Two electrons in Li₅¹³⁺, with neighbouring nuclei 0.6 bohr apart

Nuclei of charges 3, 3, 3, 3 and 3 are fixed at the two apices and then the waist of a triangular bipyramid with all edges 0.6 bohr. In atomic units and in the continuum, an electron has h = −∇²/2 − Σ Zₖ/rₖ. Bound the lowest level E of H = h₁ + h₂ + 1/r₁₂.

Final and intermediate bounds are rounded outwards (lower ones down, upper ones up). Gaps come from the printed bounds.

1. The united atom. Sharing the kinetic energy and the repulsion as 1/5, 1/5, 1/5, 1/5, 1/5 makes H an average of ions of charge 15. Their bare ground state has ⟨r₁₂⟩ = 7/48, so Bazley's projection gives E ≥ −225 + min(48/7, 675/8) = −1527/7 ≥ −218.15.

2. The two lowest levels e₁ and e₂ of h. With K = (κ² − ∇²)/2, each 1/rₖ is K/κ on e^(−κrₖ) and at most K/(2κ) on its K-orthogonal complement (Coulomb Sturmians). In K's inner product their normalized overlap is S = (1 + κd)e^(−κd) at distance d. So h's nth level is at least −κ²/2 if Σ Zₖ + λₙ ≤ 2κ, where λₙ is the nth largest eigenvalue of SₖₗZₗ.
At κ = 9.15, S is at most 0.0268 (d = 0.6) and 0.0013 (d = 0.6√(8/3)), and λ₁ is at most the largest row sum with the weights 0.83, 0.83, 1, 1, 1:
nuclei 1 and 2: 3 + (9·0.0268 + 2.49·0.0013)/0.83 ≤ 3.295
nuclei 3, 4 and 5: 3 + 10.98·0.0268 ≤ 3.295
As 15 + 3.295 ≤ 2·9.15, e₁ ≥ −9.15²/2 ≥ −41.87.
At κ = 9.01, S, rounded up by less than 0.001, is 0.029 and 0.002, and by interlacing λ₂ is at most the largest absolute row sum after subtracting 0.028 from every S:
nuclei 1 and 2: 3·0.972 + 9·0.001 + 3·0.027 = 3.006
nuclei 3, 4 and 5: 3·0.972 + 12·0.001 = 2.928
As 15 + 3.006 ≤ 2·9.01, e₂ ≥ −40.60. Without repulsion, E ≥ −2·41.87 = −83.74.

3. Projecting on the unknown orbital. With Δ = e₂ − e₁, the dipole sum rule limits each coordinate's variance in h's ground state to 1/(2Δ), so ⟨r₁₂⟩ ≤ √(3/Δ) for two electrons in it. Bazley's bound 2e₁ + min(√(Δ/3), Δ) rises with both levels, so their lower bounds may stand in.
E ≥ −2·41.87 + min(√(1.27/3), 1.27) ≥ −83.09.

4. A trial state. Put both electrons in (1 + s)e^(−s) at the centre of charge, with s = 5.2r. Its kinetic energy is (3/14)·5.2², its self-repulsion is (5373/12544)·5.2, and its potential is 5.2·v(s), with v = 1/s − (1/s + 19/14 + 5s/7 + s²/7)e^(−2s).
Charge 9 at distance 0.6√(1/3): s ≤ 1.8014 and v ≥ 0.45532.
Charge 6 at distance 0.6√(2/3): s ≤ 2.5475 and v ≥ 0.36499.
So E ≤ (3/7)·5.2² − 10.4·(9·0.45532 + 6·0.36499) + (5373/12544)·5.2 ≤ −51.57.

Result: −83.09 ≤ E ≤ −51.57. Relative to the trial state's total binding, 51.57, the gaps are 323% (united atom), 62.4% (no repulsion) and 61.1% (sum rule). A Gaussian basis gives e₁ ≈ −27.94 and e₂ ≈ −20.51 (uncertified), with which step 3 would give −54.31.